The order of the low levels of LiHeH⁴⁺ (equilateral triangle, R = 0.8 bohr)

Two electrons move in the continuum around fixed nuclei: Li, He and H form an equilateral triangle of side R, where R = 0.8. In atomic units Ĥ = h₁ + h₂ + 1/r₁₂, with h = −∇²/2 − 3/r_Li − 2/r_He − 1/r_H. Energies omit the nuclear repulsion, 2/0.8 + 3/0.8 + 6/0.8 = 13.75. The point group is Cs, with Li at (0.35, 0, 0), He at (−0.40, 0.26, 0) and H at (−0.25, −0.52, 0). Levels are numbered 1¹A′, 2¹A′, … in each sector. How much of their order can be proved?

Bounds are rounded outwards (lower ones down, upper ones up). Gaps come from the printed numbers.

The states of h below −0.85 are counted by the eigenvalues above 1 of its Birman–Schwinger kernel. Expanding that in 1950 Sturmians, with a bound on the rest, shows that eigenvalue number 31 is at most 0.942, so there are only 30: 20×a′ + 10×a″. Gaussian orbitals |i⟩ approximate those, and 6×a′ + 3×a″ more allow for correlation. Bounds on their residuals prove h ≥ Σ eᵢ|i⟩⟨i| − 0.85(1 − P), where P projects on all 39. These are the main ones used below, with their radius about the centre of charge, their mean inverse distance from each kind of centre (which shows where they sit) and their e:

orbital | √⟨r²⟩ | ⟨1/r_Li⟩ | ⟨1/r_He⟩ | ⟨1/r_H⟩ | e
1a′ | 0.582 | 2.80 | 1.63 | 1.41 | −8.564
2a′ | 0.854 | 1.66 | 2.02 | 1.18 | −5.151
3a′ | 1.05 | 1.14 | 1.12 | 1.56 | −4.036
1a″ | 1.16 | 1.08 | 1.00 | 0.95 | −3.597
4a′ | 1.6 | 0.95 | 0.76 | 0.71 | −2.992
5a′ | 2.0 | 0.70 | 0.76 | 0.67 | −2.153

Without repulsion a configuration has its bare energy, the sum of its e. A state with an electron outside P is only known to lie above −8.564 − 0.85 = −9.414, a ceiling on every bound from these orbitals. Bazley's projection restores part of the repulsion: by Cauchy–Schwarz, 1/r₁₂ is at least the operator that is (Q r₁₂ Q)⁻¹ on a set Q of configurations and 0 elsewhere, so that replacement lowers every level. Here Q holds all 1521 products, and the true Ĥ in the same space gives upper bounds (53 s). Each gap is relative to the level's distance below the one-electron ion at −8.561.

level | leading configuration (uncertified) | its bare energy | lower | upper | gap
1¹A′ | (1a′)² 98% | −8.564 − 8.564 = −17.128 | −15.504 | −15.388 | 1.7%
1³A′ | 1a′ 2a′ over 99% | −8.564 − 5.151 = −13.715 | −12.712 | −12.687 | 0.61%
2¹A′ | 1a′ 2a′ 96% | −8.564 − 5.151 = −13.715 | −12.276 | −12.153 | 3.4%
2³A′ | 1a′ 3a′ 98% | −8.564 − 4.036 = −12.600 | −11.676 | −11.653 | 0.74%
3¹A′ | 1a′ 3a′ 96% | −8.564 − 4.036 = −12.600 | −11.496 | −11.434 | 2.2%
1³A″ | 1a′ 1a″ 98% | −8.564 − 3.597 = −12.161 | −11.278 | −11.258 | 0.74%
1¹A″ | 1a′ 1a″ 95% | −8.564 − 3.597 = −12.161 | −11.147 | −11.100 | 1.9%
3³A′ | 1a′ 4a′ 98% | −8.564 − 2.992 = −11.556 | −10.855 | −10.841 | 0.61%
4¹A′ | 1a′ 4a′ 94% | −8.564 − 2.992 = −11.556 | −10.765 | −10.722 | 2.0%
4³A′ | 1a′ 5a′ 88% | −8.564 − 2.153 = −10.717 | −10.166 | −10.144 | 1.4%
5¹A′ | 1a′ 5a′ 89% | −8.564 − 2.153 = −10.717 | −10.119 | −10.072 | 3.1%

The same calculation puts every other level at −10.065 or above, so exactly 6·1 + 5·3 = 21 states lie lower, counting each level's spin and spatial degeneracy. The proved order is 1¹A′ < 1³A′ < 2¹A′ < 2³A′ < 3¹A′ < 1³A″ < 1¹A″ < 3³A′ < 4¹A′ < 4³A′ < 5¹A′.

Separate Temple–Lehmann bounds with correlated Gaussians narrow 1¹A′ to [−15.3964173, −15.3963649], 1³A′ to [−12.689724, −12.689288], 2¹A′ to [−12.1714, −12.1658], 3¹A′ to [−11.453, −11.441], 1³A″ to [−11.261647, −11.261114] and 4¹A′ to [−10.747, −10.729].

Where one configuration makes up at least half of both a triplet and a singlet of the same symmetry, the best of these enclosures test Hund's rule. The means are those of the pure configuration in each spin:

configuration | levels | ⟨r₁₂⟩ | ⟨1/r₁₂⟩ | singlet − triplet | lower level
1a′ 2a′ | 1³A′, 2¹A′ | 1.10, 0.833 | 1.05, 1.66 | [0.517888, 0.523924] | triplet
1a′ 3a′ | 2³A′, 3¹A′ | 1.20, 1.04 | 0.973, 1.26 | [0.200, 0.235] | triplet
1a′ 1a″ | 1³A″, 1¹A″ | 1.26, 1.12 | 0.935, 1.16 | [0.114114, 0.161647] | triplet
1a′ 4a′ | 3³A′, 4¹A′ | 1.57, 1.53 | 0.743, 0.903 | [0.094, 0.126] | triplet
1a′ 5a′ | 4³A′, 5¹A′ | 2.00, 1.98 | 0.608, 0.682 | [0.025, 0.094] | triplet